Closed-form bounds for a C₂₃H₁₅ radical with five hexagons in the Hubbard model

The molecule is C₂₃H₁₅, with the SMILES [CH2]c1c(-c2ccccc2)cc2ccc3cccc4ccc1c2c34. Its 23 carbons, numbered in that order, have one π orbital each, and the 27 bonds are 1–2–…–9, 10–11–…–23, 2–21, 3–10, 4–9, 11–22, 14–23 and 18–23. The Hamiltonian is H = −t Σ hᵢⱼ + U Σ nᵢ↑nᵢ↓, where hᵢⱼ = Σσ (c†ᵢσ cⱼσ + h.c.) hops along a bond. Here t = 1 and U = 2, so energies are in units of t.

We bracket E₀, the lowest energy of this finite lattice model with 23 π electrons, from the bond graph and its spectrum. Working figures are rounded, while bounds come from interval arithmetic.

Bounds are rounded outwards (lower ones down, upper ones up), and working figures to the nearest. Gaps and percentages come from the printed bounds.

The graph is bipartite, with the 12 atoms 1, 3, 5, 7, 9, 11, 13, 15, 17, 19, 21 and 23 on one sublattice and 11 on the other, so by Lieb's theorem the ground state has spin 1/2. Its adjacency matrix A has one zero eigenvalue, and the others are ±x, where y = x² solves y¹¹ − 27y¹⁰ + 311y⁹ − … − 423 = 0. So x = 2.57235, 2.24441, 1.95422, 1.81778, 1.52186, 1.31941, 1.08764, 1 (twice), 0.81601 and 0.56271. Dropping the repulsion gives E₀ ≥ −2Σx ≥ −31.793.

At half filling the repulsion equals Σ(nᵢ − 1)². Shared equally among each atom's bonds, it leaves 27 dimers, whose lowest states are singlets at w/2 − √(w²/4 + 4), with w the mean of 2/degree over the two ends.

degrees | bonds | w | energy ≥
1 and 3 | 1 | 4/3 | −1.4416
2 and 2 | 8 | 1 | −1.5616
2 and 3 | 10 | 5/6 | −1.6263
3 and 3 | 8 | 2/3 | −1.6943

These add up to −43.7518, worse than dropping the repulsion. Give each atom all of its repulsion and half of each hop. Its d neighbours act as one orbital with hopping √d/2, so that star's lowest energy is 0.5 − √(0.25 + d). With one of degree 1, 13 of degree 2 and nine of degree 3, E₀ ≥ −0.6181 − 13×1.0000 − 9×1.3028 = −25.3433.

Langer and Mattis's bound splits H − 11.5 by spin, into two copies of Tσ + 0.5Σsᵢ(nᵢσ − ½), where Tσ is one spin's hopping and sᵢ = 2nᵢ,−σ − 1 = ±1 is conserved. With s the diagonal matrix of those signs, each is at least −½tr√(A² + 0.25 − 0.5(As + sA)). Changing sign on one sublattice reverses only the last term, so by concavity it can be dropped:
E₀ ≥ 11.5 − tr√(A² + 0.25) ≈ 11.5 − 2(2.6205 + 2.2994 + 2.0172 + 1.8853 + 1.6019 + 1.4110 + 1.1971 + 2×1.1180 + 0.9570 + 0.7528) − 0.5 = −22.9564, and the certified bound is E₀ ≥ −22.957.

For upper bounds, let the two spins fill the negative levels of −A with opposite staggered potentials ±Δ. At Δ = 0.2, with ω = √(x² + Δ²), each eigenvalue ±x contributes −x²/ω to the hopping energy and Δ/ω to the total staggered moment.

x | eigenvalues | ω | x²/ω | Δ/ω
2.57235 | 2 | 2.5801 | 2.5646 | 0.0775
2.24441 | 2 | 2.2533 | 2.2356 | 0.0888
1.95422 | 2 | 1.9644 | 1.9441 | 0.1018
1.81778 | 2 | 1.8287 | 1.8069 | 0.1094
1.52186 | 2 | 1.5349 | 1.5089 | 0.1303
1.31941 | 2 | 1.3345 | 1.3045 | 0.1499
1.08764 | 2 | 1.1059 | 1.0697 | 0.1808
1.00000 | 4 | 1.0198 | 0.9806 | 0.1961
0.81601 | 2 | 0.8402 | 0.7925 | 0.2380
0.56271 | 2 | 0.5972 | 0.5302 | 0.3349
0.00000 | 1 | 0.2000 | 0.0000 | 1.0000

The hopping energy is −31.4364, and the moment per atom is m = 0.20031. Each atom's double occupancy is (1 − mᵢ²)/4, and uneven moments only lower the total, so this spin-density wave's repulsion is at most 11.5(1 − m²) ≈ 11.0386, and E₀ ≤ −20.397. A self-consistent unrestricted determinant reaches −20.487, with |n↑ − n↓| = 0.66 (1), 0.23 (13, 17, 19), 0.22 (2, 10, 15), 0.21 (3), 0.19 (12, 20, 21), 0.17 (11), 0.14 (16), 0.12 (14), 0.11 (18, 22), 0.10 (5, 9), 0.09 (7, 23) and 0.07 (4, 6, 8) on the atoms in brackets.

A product of singlets puts the six-electron ground state on the hexagons {2, 3, 10, 11, 21, 22}, {4, 5, 6, 7, 8, 9} and {14, 15, 16, 17, 18, 23} (at most −5.4094 each) and the two-electron one on 12–13 and 19–20 (1 − √5 = −1.2361 each), and leaves one electron on atom 1. The other seven bonds average to zero, so E₀ ≤ −18.700.

With the unrestricted determinant, −22.957 ≤ E₀ ≤ −20.487, a gap of 12% of that state's binding energy from separate atoms. Redoing the closed-form constructions at other U gives:

U | E₀ ≥ | ≤ spin-density wave | ≤ product of singlets | gap to the best of these
0.5 | −29.187 | −28.923 | −25.356 | 0.91%
1 | −26.860 | −26.059 | −22.926 | 3.1%
4 | −17.415 | −12.363 | −12.662 | 38%
8 | −11.319 | −6.588 | −7.088 | 60%
16 | −6.386 | −3.353 | −3.673 | 74%